Ising network of six spins with a uniform cavity mode

With Pauli matrices X, Y, Z, and no cut-off on the quanta, whose energy is the unit,
H = h + a†a + gV(a + a†), g = 0.3,
h = 0.5(X₁ + X₂ + X₃ + X₄ + X₅ + X₆) + 0.5(Z₁Z₂ + Z₁Z₄ + Z₂Z₃ + Z₂Z₄ + Z₂Z₅ + Z₂Z₆ + Z₃Z₄ + Z₃Z₆ + Z₄Z₅ + Z₅Z₆),
V = Z₁ + Z₂ + Z₃ + Z₄ + Z₅ + Z₆.
Enclose the lowest energy E.

Bounds are rounded outwards (lower ones down, upper ones up). Gaps come from the printed numbers.

h has the lowest level −3.9847. With |A|² = A†A, dropping |a + gV|² leaves h − 0.09V² ≥ −4.202, where
V² = 6 + 2(Z₁Z₂ + Z₁Z₃ + Z₁Z₄ + Z₁Z₅ + Z₁Z₆ + Z₂Z₃ + Z₂Z₄ + Z₂Z₅ + Z₂Z₆ + Z₃Z₄ + Z₃Z₅ + Z₃Z₆ + Z₄Z₅ + Z₄Z₆ + Z₅Z₆).
The bound ignores the commutators
C = [h, V] = −i(Y₁ + Y₂ + Y₃ + Y₄ + Y₅ + Y₆),
D = [V, C] = −2(X₁ + X₂ + X₃ + X₄ + X₅ + X₆),
C†C = 6 + 2(Y₁Y₂ + Y₁Y₃ + Y₁Y₄ + Y₁Y₅ + Y₁Y₆ + Y₂Y₃ + Y₂Y₄ + Y₂Y₅ + Y₂Y₆ + Y₃Y₄ + Y₃Y₅ + Y₃Y₆ + Y₄Y₅ + Y₄Y₆ + Y₅Y₆).

Eigenstates have ⟨[H, Va]⟩ = ⟨(C − V)a − gV²⟩ = 0. Adding cg times this and its adjoint turns the square into |a + g(1 − c)V − gcC|², and leaves h − g²[(1 + c²)V² − c(1 − c)D + c²C†C]. Its lowest level, a lower bound on E for any c, is at least −4.139 at c = 0.1, −4.122 at 0.15, −4.114 at 0.2, −4.114 at 0.25 and −4.124 at 0.3 (near the best of eleven values tried, 30 ms in all). For c = 0.2 the operator is
h − 0.0936V² + 0.0144D − 0.0036C†C = −0.5832 + 0.4712(X₁ + X₂ + X₃ + X₄ + X₅ + X₆) − 0.0072(Y₁Y₂ + Y₁Y₃ + Y₁Y₄ + Y₁Y₅ + Y₁Y₆ + Y₂Y₃ + Y₂Y₄ + Y₂Y₅ + Y₂Y₆ + Y₃Y₄ + Y₃Y₅ + Y₃Y₆ + Y₄Y₅ + Y₄Y₆ + Y₅Y₆) + 0.3128(Z₁Z₂ + Z₁Z₄ + Z₂Z₃ + Z₂Z₄ + Z₂Z₅ + Z₂Z₆ + Z₃Z₄ + Z₃Z₆ + Z₄Z₅ + Z₅Z₆) − 0.1872(Z₁Z₃ + Z₁Z₅ + Z₁Z₆ + Z₃Z₅ + Z₄Z₆).

The adiabatic bound works with the coordinate q = (a + a†)/2 instead. The zero-point energy of an oscillator of frequency κ gives a†a ≥ (1 − κ²)q² − (1 − κ)/2, and what is left can be minimized at each q. The lowest level of h + 0.6qV is concave in q, so it lies above its chords, and its slope is at most 3.6 in size. At q = 0, ±0.4, …, ±2.4 it is at least −3.985, −4.078, −4.316, −4.687, −5.198, −5.85, −6.622. With κ = 0.65 the worst piece is −3.985 − 0.2325q + 0.5775q² − 0.175, at q ≈ 0.201, so E ≥ −4.184. A finer and wider grid gives −4.148 at κ = 0.7, and a coherent state at q = 0 gives E ≤ −3.984.

Ritz gives −4.051 with 1 quantum, −4.0620 with 2 and −4.064055 with 4. From below, E ≥ x if every 64×64 pivot Fₙ = h + n − x − (n + 1)g²VFₙ₊₁⁻¹V is positive, where a completed square shows Fₙ ≥ n/2 for large n. With that and Ritz at 23 quanta, E is in [−4.0640994, −4.0640993] (0.1 s). Relative to the shift from h's level (≈ 0.0794) the gaps are 174% (square), 63% (commutator) and 106% (adiabatic).

uncertified means | h | V² | D | C†C
lowest level at c = 0 | −3.94 | 2.96 | 9.09 | 8.22
at c = 0.2 | −3.95 | 2.78 | 8.79 | 8.32
Ritz state, with ⟨a†a⟩ ≈ 0.053 | −3.92 | 2.50 | 8.35 | 9.30

As g varies, with the lower bounds on the left:
g | square | commutator (c) | adiabatic (κ) | E | coherent state
0.075 | −3.997 | −3.992 (0.2) | −3.995 (0.98) | [−3.989, −3.988] | −3.984
0.15 | −4.032 | −4.012 (0.2) | −4.026 (0.92) | [−4.002, −4.001] | −3.984
0.225 | −4.097 | −4.050 (0.2) | −4.077 (0.82) | [−4.026, −4.025] | −3.984
0.3 | −4.202 | −4.114 (0.2) | −4.148 (0.7) | [−4.065, −4.064] | −3.984
0.45 | −4.730 | −4.523 (0.2) | −4.546 (0.1) | [−4.313, −4.312] | −4.072
0.6 | −8.381 | −8.359 (0.03) | −8.754 (0) | [−8.271, −8.270] | −8.252